Bazley's bounds for two electrons on a 3-sphere

Two electrons on the surface of a 3-sphere in ℝ⁴ have H = −½(∇₁² + ∇₂²) + V, with V = 2/r along the chord r, for unit radius. For a radius of 2 bohr the energy is E/4 hartree. E is the second level of symmetry ¹S, whose states are functions of r alone.

Bounds are rounded outwards (lower ones down, upper ones up). Gaps and other percentages come from the printed numbers.

Write the state as f(r) times the free state with orbital momenta 0 and 0. On f, H = K + V, and means ⟨…⟩ have the weight r²(4 − r²)^(1/2) on [0, 2]. Here Krᵏ = ¼k(k + 4) rᵏ − k(k + 1) rᵏ⁻², so Kr² = −6 + 3r² and Kr⁴ = −20r² + 8r⁴. ⟨Krᵏ⟩ = 0 and ⟨r⟩ = μ = (64/15)/π ≈ 1.358122 give ⟨r⁻¹⟩ = (5/8)μ, ⟨r²⟩ = 2, ⟨r³⟩ = (16/7)μ, ⟨r⁴⟩ = 5, ⟨r⁵⟩ = (128/21)μ, ⟨r⁶⟩ = 14, ⟨r⁷⟩ = (4096/231)μ, ⟨r⁸⟩ = 42 and ⟨r⁹⟩ = (163840/3003)μ.

K has eigenfunctions f₀ = 1, f₁ = 1 − (1/2)r² and f₂ = 1 − (4/3)r² + (1/3)r⁴, at 0, 3 and 8, and ⟨f₁²⟩ = ⟨1 − r² + (1/4)r⁴⟩ = 1 − 2 + 5/4 = 1/4 and ⟨f₂²⟩ = ⟨1 − (8/3)r² + (22/9)r⁴ − (8/9)r⁶ + (1/9)r⁸⟩ = 1 − 16/3 + 110/9 − 112/9 + 14/3 = 1/9. If P projects on the first n, Schwarz's inequality gives Bazley's V ≥ P(PV⁻¹P)⁻¹P. K plus this smaller operator is an n × n matrix with all other levels untouched, so its levels are lower bounds. V⁻¹ = r/2 needs
⟨f₀|r|f₀⟩ = ⟨r⟩ = μ
⟨f₀|r|f₁⟩ = ⟨r − (1/2)r³⟩ = μ − (8/7)μ = −(1/7)μ
⟨f₁|r|f₁⟩ = ⟨r − r³ + (1/4)r⁵⟩ = μ − (16/7)μ + (32/21)μ = (5/21)μ
⟨f₀|r|f₂⟩ = ⟨r − (4/3)r³ + (1/3)r⁵⟩ = μ − (64/21)μ + (128/63)μ = −(1/63)μ
⟨f₁|r|f₂⟩ = ⟨r − (11/6)r³ + r⁵ − (1/6)r⁷⟩ = μ − (88/21)μ + (128/21)μ − (2048/693)μ = −(5/99)μ
⟨f₂|r|f₂⟩ = ⟨r − (8/3)r³ + (22/9)r⁵ − (8/9)r⁷ + (1/9)r⁹⟩ = μ − (128/21)μ + (2816/189)μ − (32768/2079)μ + (163840/27027)μ = (15/143)μ.
Normalized, V⁻¹ ≈ [[0.6791, −0.1940, −0.03234], [−0.1940, 0.6467, −0.2058], [−0.03234, −0.2058, 0.6411]], which is inverted before rounding.
For n = 2, inverting and adding K gives [[1.6107, 0.4832], [0.4832, 4.6912]], with second eigenvalue 3.15095 + √(1.54025² + 0.4832²) ≈ 4.765 < 8, so E ≥ 4.765.
For n = 3, inverting and adding K gives [[1.652, 0.581, 0.270], [0.581, 4.927, 0.648], [0.270, 0.648, 9.781]], with second eigenvalue 4.931 < 15, so E ≥ 4.930.

From above, ⟨1/r − (1/2)r⟩ = (5/8)μ − (1/2)μ = (1/8)μ and ⟨1/r − r + (1/4)r³⟩ = (5/8)μ − μ + (4/7)μ = (11/56)μ give the Ritz matrix [[1.6977, 0.6791], [0.6791, 5.1342]], with second eigenvalue 3.41595 + √(1.71825² + 0.6791²) ≈ 5.264. Here are the bounds on E, with gaps relative to V's shift of this level, about 2.02.
n | lower | upper | gap
2 | 4.765 | 5.264 | 25%
3 | 4.930 | 5.052 | 6.0%
4 | 4.973 | 5.032 | 2.9%
8 | 5.009 | 5.023 | 0.69%
16 | 5.0182 | 5.0213 | 0.15%
32 | 5.02034 | 5.02108 | 0.037%
The last step divides the gap by 0.15/0.037 ≈ 4.1 ≈ 2^2.0, and 97% of the rest is the lower bound's, measured from the middle of the final enclosure. Even functions miss the cusp f′(0)/f(0) = 1. Inner projections and Rayleigh–Ritz on 6 powers of r, odd ones included (20 ms), give 5.0210591728 ≤ E ≤ 5.0210591741.